Casimir bounds for Cr₈Gd₇ as a centred cube with capped faces and no cube edges

Sites 1…8 are Cr³⁺ (s = 3/2); sites 9…15 are Gd³⁺ (s = 7/2). H = Σ J Sᵢ·Sⱼ over 32 bonds (model values, cm⁻¹):
J = 1 on 1–9, 1–11, 1–13, 1–15, 2–10, 2–11, 2–13, 2–15, 3–9, 3–12, 3–13, 3–15, 4–10, 4–12, 4–13, 4–15, 5–9, 5–11, 5–14, 5–15, 6–10, 6–11, 6–14, 6–15, 7–9, 7–12, 7–14, 7–15, 8–10, 8–12, 8–14, 8–15
Bound E₀, the lowest of its 1.4×10¹¹ energies, by splitting H into solvable pieces.

Bounds, including those in the coupled state's steps, are rounded outwards (lower ones down, upper ones up). Gaps, the slack and its shares come from the printed numbers.

If H is a sum of pieces, E₀ is at least the sum of their lowest eigenvalues. S(A) sums the spins on the sites A, so S(A)² = Σ s(s+1) + 2Σ Sᵢ·Sⱼ. Two such spins of sizes a and b, coupled to c (written a ⊗ b → c), have S(A)·S(B) = [c(c+1) − a(a+1) − b(b+1)]/2. Images are under the 48 symmetries generated by (3 5)(4 6)(11 13)(12 14), (2 3)(6 7)(9 11)(10 12) and (1 2)(3 4)(5 6)(7 8)(9 10).

Minimizing each bond, E₀ ≥ −32×(3/2)×(7/2 + 1) = −216. That would need S₁₅·S(1…8) = −8×6.75 = −54, below its minimum −45.5.

A star is a site with some of its neighbours. A linear program shares the couplings among stars:
  S₁·S(9,11,13,15) ≥ −(3/2)×(14 + 1) = −22.5 [8 images]
So E₀ ≥ −8×22.5 = −180. Bicliques such as S(9,15)·S(1,3,5,7) gain nothing.

Any state's mean energy bounds E₀ from above. A collinear state with 9…15 down satisfies every bond and gives −32×5.25 = −168. In a coupled state Sᵢ acts as gᵢS(A) (projection theorem), with g = 1 at first. Joining A to B adds the energy K times the product S(A)·S(B), where K = Σ J gᵢgⱼ over the bonds between them:
  Align S(1,3) to 3: g = 1/2.
  Align S(5,6,7,8) to 6: g = 1/4.
  Align S(10,12,13,15) to 14: g = 1/4.
  S₄ with S(10,12,13,15), 3/2 ⊗ 14 → 25/2: product (168.75 − 3.75 − 210)/2 = −22.5, K = 4×1×(1/4) = 1, energy −22.5; g scales by (3.75 − 22.5)/168.75 = −1/9 and 10/9.
  S(4,10,12,13,15) with S₁₁, 25/2 ⊗ 7/2 → 16: product (272 − 168.75 − 15.75)/2 = 43.75, K = 0, energy 0; g scales by (168.75 + 43.75)/272 = 25/32 and 7/32.
  S₂ with S(4,10,11,12,13,15), 3/2 ⊗ 16 → 29/2: product (224.75 − 3.75 − 272)/2 = −25.5, K = 3×1×(125/576) + 1×(7/32) = 167/192, energy −2839/128; g scales by (3.75 − 25.5)/224.75 = −3/31 and 34/31.
  S(2,4,10,11,12,13,15) with S₉, 29/2 ⊗ 7/2 → 18: product (342 − 224.75 − 15.75)/2 = 50.75, K = 0, energy 0; g scales by (224.75 + 50.75)/342 = 29/36 and 7/36.
  S(1,3) with S(2,4,9…13,15), 3 ⊗ 18 → 15: product (240 − 12 − 342)/2 = −57, K = 2×1×(7/36)×(1/2) + 1×(3451/17856)×(1/2) + 5×1×(61625/321408)×(1/2) > 0.77041, energy < −43.913; g scales by (12 − 57)/240 = −3/16 and 19/16.
  S(1,2,3,4,9…13,15) with S₁₄, 15 ⊗ 7/2 → 37/2: product (360.75 − 240 − 15.75)/2 = 52.5, K = 0, energy 0; g scales by (240 + 52.5)/360.75 = 30/37 and 7/37.
  S(1,2,3,4,9…15) with S(5,6,7,8), 37/2 ⊗ 6 → 25/2: product (168.75 − 360.75 − 42)/2 = −117, K = 2×1×(665/3552)×(1/4) + 8×1×(5854375/31712256)×(1/4) + 2×1×(327845/1761792)×(1/4) + 4×1×(7/37)×(1/4) > 0.745059, energy < −87.171.
So E₀ ≤ −22.5 − 2839/128 − 43.913 − 87.171 < −175.76, with S = 25/2.

method | certified E₀ | relative gap to −178.505
32 bonds | ≥ −216.00 | 21%
+ 401 stars | ≥ −180.00 | 0.84%
+ 90 bicliques | ≥ −180.00 | 0.84%
+ mixtures of S(A)², S(B)², S(A)·S(B) on pairs, ≤ 6 connected sites, stars or bicliques (0.2 s) | ≥ −180.00 | 0.84%
SDP, ⟨O†O⟩ ≥ 0 for O linear in the spins (9 moments, <0.1 s) | ≥ −245.93 | 38%
SDP, O quadratic (201 moments, 0.4 s) | ≥ −178.573 | 0.038%
collinear | ≤ −168.00 | 5.9%
coupled | ≤ −175.76 | 1.5%
matrix-product state (80 multiplets kept, S = 25/2, 7 s) | ≤ −178.505 | 0

Uncertified ⟨Sᵢ·Sⱼ⟩, averaged over images, in the matrix-product state (coupled state in brackets): −5.61 (−5.50) on 1–9, −5.49 (−5.46) on 1–15. The last split's slack, −178.505 + 180 = 1.495, divides among its pieces by how far their means in that state (from unrounded correlations) exceed their minima:
piece | mean | minimum | share with images
S₁·S(9,11,13,15) | −22.313 | −22.5 | 100%